Is there a gap in a qubit chain with the move 0001 ↔ 1000?

Each site of an infinite chain has the states |0⟩, |1⟩, and H = Σhᵢ, where hᵢ acts on 4 consecutive sites as P₁ + 2P₂, with orthogonal projectors on
P₁: 2|0001⟩ − |1000⟩
P₂: the span of |0100⟩, |0110⟩, |1001⟩
Bound Δ, the infimum of the positive spectrum over all finite defects and domain walls between zero-energy states.

All bounds are rounded outwards (lower ones down, upper ones up).

The moves conserve the count N(1). Up to period 3, the repeating patterns on which no term acts are 0, 1 and 01.

Upper bounds. H maps a finite defect in such patterns only to other shapes and positions of it, and any positive level among these is at least Δ (z is the Bloch phase per step, tried at ±1). A search of hundreds of defects for low levels gave these examples:
- …000 1 000… only hops, in steps of 3. On it 5H = 15 − 2z − 2z⁻¹. At z = 1 this is 11/5.
- …111 000 111… only hops, in steps of 1. On it 5H = 5 − 2z − 2z⁻¹. At z = 1 this is 1/5.
- …111 000… reaches more than 1000 shapes. Keeping 3, 10, 40, 200, 1000 of them, always adding the narrowest neighbour (widths up to 5, 9, 12, 17, 21), and minimizing ⟨H²⟩/⟨H⟩, which ignores zero modes, gives Δ ≤ 0.167, 0.147, 0.146, 0.146, 0.146.

On 5 sites, h₁+h₂ splits the strings on which it acts into connected classes:
00001 01000: [[4,−2], [−2,11]]/5, characteristic polynomial 5x² − 15x + 8, eigenvalues (15 − √65)/10, (15 + √65)/10
00010 10000: [[4,−2], [−2,1]]/5, eigenvalues 0, 1
00011 10001 11000: [[4,−2,0], [−2,5,−2], [0,−2,1]]/5, eigenvalues 0, 3/5, 7/5
00100 (and 8 more with this spectrum): 2
01001: 4

On 7 sites, h₁+h₂+h₃+h₄ has these lowest classes:
0000001 0001000 1000000: [[4,−2,0], [−2,15,−2], [0,−2,1]]/5, characteristic polynomial 25x³ − 100x² + 71x − 8, eigenvalues 0.139, 0.738, 3.12
0000111 0100011 0110001 0111000: [[4,−2,0,0], [−2,15,−2,0], [0,−2,15,−2], [0,0,−2,1]]/5, characteristic polynomial 25x⁴ − 175x³ + 367x² − 217x + 24, eigenvalues 0.143, 0.728, 2.67, 3.45
0001010 1000010 1010000: [[4,−2,0], [−2,5,−2], [0,−2,11]]/5, characteristic polynomial 25x³ − 100x² + 111x − 32, eigenvalues 0.451, 1.22, 2.33
0001100 1000100 1100000: [[14,−2,0], [−2,15,−2], [0,−2,1]]/5, characteristic polynomial 25x³ − 150x² + 231x − 30, eigenvalues 0.143, 2.51, 3.34
0001110 1000110 1100010 1110000: [[4,−2,0,0], [−2,15,−2,0], [0,−2,5,−2], [0,0,−2,1]]/5, characteristic polynomial 125x⁴ − 625x³ + 835x² − 335x + 8, eigenvalues 0.0255, 0.720, 1.11, 3.14
0001111 1000111 1100011 1110001 1111000: [[4,−2,0,0,0], [−2,5,−2,0,0], [0,−2,5,−2,0], [0,0,−2,5,−2], [0,0,0,−2,1]]/5, characteristic polynomial x(25x² − 40x + 11)(25x² − 60x + 31), eigenvalues 0, (4 − √5)/5, (6 − √5)/5, (4 + √5)/5, (6 + √5)/5

Lower bounds. Let εₘ be the least nonzero level of m consecutive terms with open ends. Terms more than 3 apart commute, so their products are ≥ 0, and ‖h‖ ≤ 2. Squaring the block and adding its translates, as Knabe did, then gives Δ ≥ (mεₘ − 3² × 2)/(m − 3), which no length below makes positive. A semidefinite program also looks for a γ for which H² − γH splits into positive m-term pieces and positive distant products, so Δ ≥ γ.
m | largest matrix | εₘ ≥ | in the class of | unknowns in the program | γ | seconds
4 | 5 | 0.0254 | 0001110 | 55 | fails (≈ −0.37) | 0.08
5 | 6 | 0.0254 | 00011110 | 145 | fails (≈ −0.32) | 0.2
6 | 10 | 0.00580 | 000011111 | 365 | none | 0.3
7 | 15 | 0.00139 | 0000111111 | 900 | none | 0.8
8 | 21 | 0.000345 | 00001111111 | 2197 | none | 5
9 | 28 | 0.00008 | 000011111111 | 5357 | none | 42

So Δ ≤ 0.146, and none of these lower bounds is positive.